Quantum bond vibrations in the anion of fulvalene, C₁₀H₈⁻

In a Su–Schrieffer–Heeger model without Coulomb terms, 11 π electrons in all, each of spin ½, move on 10 carbon atoms, bonded along 1–2–3–4–5–6–7–8–9–10–6, 1–5. The one-electron matrix h has −t on each of the 11 bonds, and each t is the coordinate of its own untruncated oscillator, with the potential (t − 1)²/κ and the quantum ω. In units of an unstrained bond's hopping, κ = 0.6 and ω = 0.05. Enclose the ground energy E, counted from the free oscillators' zero-point energy.

Bounds are rounded outwards (lower ones down, upper ones up), and both terms of a bond's energy are rounded so as to lower it. The tables' gaps come from the printed numbers.

At t = 1, det(x + h) = (x − 1)(x² + x − 1)²(x² − x − 3)(x³ − 4x + 1). The occupied Hückel levels are −2.303, −1.861, −1.000, −0.618, −0.618, −0.254, the last singly, which before rounding give −13.053. A Lewis structure that doubles 1–2, 3–4, 5–6, 7–8, at t = 1.6, gives E ≤ −4·2.6 = −10.4.

At any geometry the electrons' energy is at least −tr|X| + μ, with X = h − μ, and tr|X| ≤ tr(A + XA⁻¹X)/2 for every matrix A > 0. That is quadratic in the t's, so H lies above a set of softened harmonic oscillators. For μ = 0 and a diagonal A, each atom adds −A/2. A bond gains −ct², with c the mean of 1/A on its two atoms, and its ground energy is −c/(1 − κc) + (ω/2)(√(1 − κc) − 1).
A = 2.1, as in McClelland's bound, gives E ≥ −10·1.05 − 11(0.6667 + 0.0039) = −17.8766. Better, take A = 2 on the eight atoms with two bonds and 2.4 on the two atoms with three bonds:
six bonds of type 2–2: c = 1/2, 1 − κc = 7/10, energy −0.7143 − 0.0041
four bonds of type 2–3: c = 11/24, 1 − κc = 29/40, energy −0.6322 − 0.0038
one bond of type 3–3: c = 5/12, 1 − κc = 3/4, energy −0.5556 − 0.0034
So E ≥ −(8·2 + 2·2.4)/2 − 6·0.7184 − 4·0.636 − 1·0.559 = −17.8134.

From above, relaxing the bonds to t = 1 + κp, with p the bond order, moves the levels to −3.08, −2.55, −1.31, −0.94, −0.94, −0.23, at an elastic cost of 2.415. From the unrounded levels, that determinant gives E ≤ −15.457, and mixing in states with one phonon and one electron–hole pair gives E ≤ −15.475 (20 ms). The tables give upper minus lower bound relative to the upper bound's gain over Hückel, here 2.422. The choice A = |X|, with μ at the Fermi level, makes the inequality exact at one geometry, but here μ lies on the half-filled level, so |X| is singular. The first two rows are worked above, and the last bound is a separate certificate with a full matrix A.
A | E ≥ | gap
a number | −17.8766 | 99%
by number of bonds | −17.8134 | 97%
optimized (10 ms) | −15.693 | 9.0%

The optimized A leaves frequencies of 0.17, 0.31, 0.42, 0.42, 0.45, 0.62, 0.73, 0.74, 0.74, 0.82, 0.85 times ω. Against the determinant it loses 0.236, 50% of that in the potential's minimum and 50% in zero-point energy, while the phonon admixture gains 0.018. Uncertified:
bonds | relaxed t | mean t in the lower bound
1–2, 3–4, 7–8, 9–10 | 1.45 | 1.44
1–5, 4–5, 6–7, 6–10 | 1.30 | 1.30
2–3, 8–9 | 1.30 | 1.31
5–6 | 1.31 | 1.30

one change | range of relaxed t | E ≥, optimized A | E ≤ | gap
ω = 0.03 | as above | −15.645 | −15.468 | 7.3%
ω = 0.3 | as above | −16.161 | −15.550 | 24%
ω = 0.5 | as above | −16.458 | −15.599 | 34%
ω = 1 | as above | −17.095 | −15.695 | 53%
κ = 0.1 | 1.05 to 1.07 | −13.523 | −13.456 | 17%
κ = 0.2 | 1.10 to 1.15 | −13.961 | −13.859 | 13%
κ = 0.3 | 1.15 to 1.22 | −14.396 | −14.263 | 11%
κ = 1.2 | 1.57 to 1.93 | −18.323 | −17.909 | 8.5%
κ = 1.5 | 1.69 to 2.17 | −19.661 | −19.131 | 8.7%